Two bosons and an impurity in a one-dimensional trap

Two identical bosons A of mass 4 and an atom B of mass 3 move on a continuous line, each in a harmonic trap with ħ = ω = 1. Pairs repel by gδ(x − x′), with g(AA) = 5 and g(AB) = 10. E is the second level of odd parity of the internal motion, without the centre of mass's ½.

Bounds are rounded outwards (lower ones down, upper ones up). Gaps come from the printed numbers.

In mass-scaled coordinates this is a plane oscillator, where a pair of reduced mass μ makes a δ line of strength γ = g√μ: 5√2 = 7.0711 for AA and 10√(12/7) = 13.093 for AB. Each ordering fills a wedge of angle φ, with cos²φ = 2 × (12/7)/4² = 3/14 (62.425°) for AAB and cos²φ = (12/7) × (12/7)/3² = 16/49 (55.150°) for ABA. Free levels are 2, 4, 4, 6, 6, 6, 8, 8, …, and hard cores on all three pairs give 3 + 180°/62.425° in AAB, so 4 ≤ E ≤ 5.884.

In the free states with (3, 0) and (1, 2) quanta along and across AA, √π V = 7.0711 × [[1, 0], [0, 1/2]] + 2 × 13.093 × [[0.2083, −0.1354], [−0.1354, 0.5942]] ≈ [[12.526, −3.546], [−3.546, 19.095]], with eigenvalues 10.977 and 20.644, so first order estimates 4 + 10.977/√π = 10.193, beyond even the hard-core value.

Weinstein weakens each line by letting it act on only n Hermite modes. With G their free resolvent, each negative eigenvalue of 1/γ + G(ε) is a level lifted above ε. Take ε = 4.59 and the mode x exp(−x²/2), which leaves 3.09 for the motion across. On one line G = Γ(−1.295)/2Γ(−0.795) = −0.30016. Between lines whose directions differ by θ, √π G = Σⱼ C(2j, j) 4⁻ʲ cos²ʲ⁻¹θ (cos²θ − 2j sin²θ)/(2j + 2 − ε):
AA and AB, θ = 62.425°: √(3/14) × [−1/2.59 + (19/28)/0.59 − (369/1568)/1.41 − (405/6272)/3.41 − 0.0163/5.41 + …], so the whole series gives G = 0.15004
AB and the other AB, θ = 180° − 55.150°: −√(16/49) × [−1/2.59 + (25/49)/0.59 − (696/2401)/1.41 − (2080/16807)/3.41 − 0.0482/5.41 + …], so G = −0.07237.
On AA and the normalized sum of the AB modes (whose coupling to AA gains √2), 1/γ + G = [[0.14142 − 0.30016, 0.21219], [0.21219, 0.07638 − 0.30016 − 0.07237]], with eigenvalues −0.450 and −0.0044. Of three free levels under 4.59, one can stay, so E ≥ 4.59. At 4.64, [[−0.110, 0.179], [0.179, −0.226]] lifts one of three, too few.

Rayleigh–Ritz with polynomials in each wedge's polar coordinates gives upper bounds. Gaps are relative to the shift from 4, about 1.52.
n | trial functions | lower | upper | gap | time
1 | hard cores | 4.59 | 5.89 | 86% | 80 ms
2 | hard cores | 5.34 | 5.89 | 36% | 80 ms
4 | 40 | 5.5199 | 5.5266 | 0.44% | 90 ms
8 | 84 | 5.52446 | 5.52490 | 0.029% | 0.14 s
16 | 180 | 5.524837 | 5.524891 | 0.0036% | 0.21 s
32 | 288 | 5.5248827 | 5.5248903 | 0.00050% | 0.50 s
So 5.5248827 ≤ E ≤ 5.5248903. Eight modes give 4.375 without AA (whose trial ⟨V⟩ is 0.250) and 4.777 without AB (whose trial ⟨V⟩ is 0.070).

The same methods enclose the other low levels of this symmetry.
level | free | bounds (lower at n = 8) | all cores hard
lowest | 2 | [3.580281, 3.580377] | 1 + 180°/62.425° ≈ 3.883 in AAB
third | 4 | [6.354366, 6.354369] | 1 + 360°/62.425° ≈ 6.767 in AAB
fourth | 6 | [7.329271, 7.329274] | 1 + 360°/55.150° ≈ 7.528 in ABA
fifth | 6 | [7.4773, 7.4787] | 5 + 180°/62.425° ≈ 7.883 in AAB
sixth | 6 | [8.311784, 8.311795] | 3 + 360°/62.425° ≈ 8.767 in AAB

Scaling all couplings:
g(AA), g(AB) | lower at n = 16 | upper
0.5, 1 | 4.4819978 | 4.4820014
2.5, 5 | 5.247843 | 5.247885
10, 20 | 5.695568 | 5.695624
50, 100 | 5.844878 | 5.844930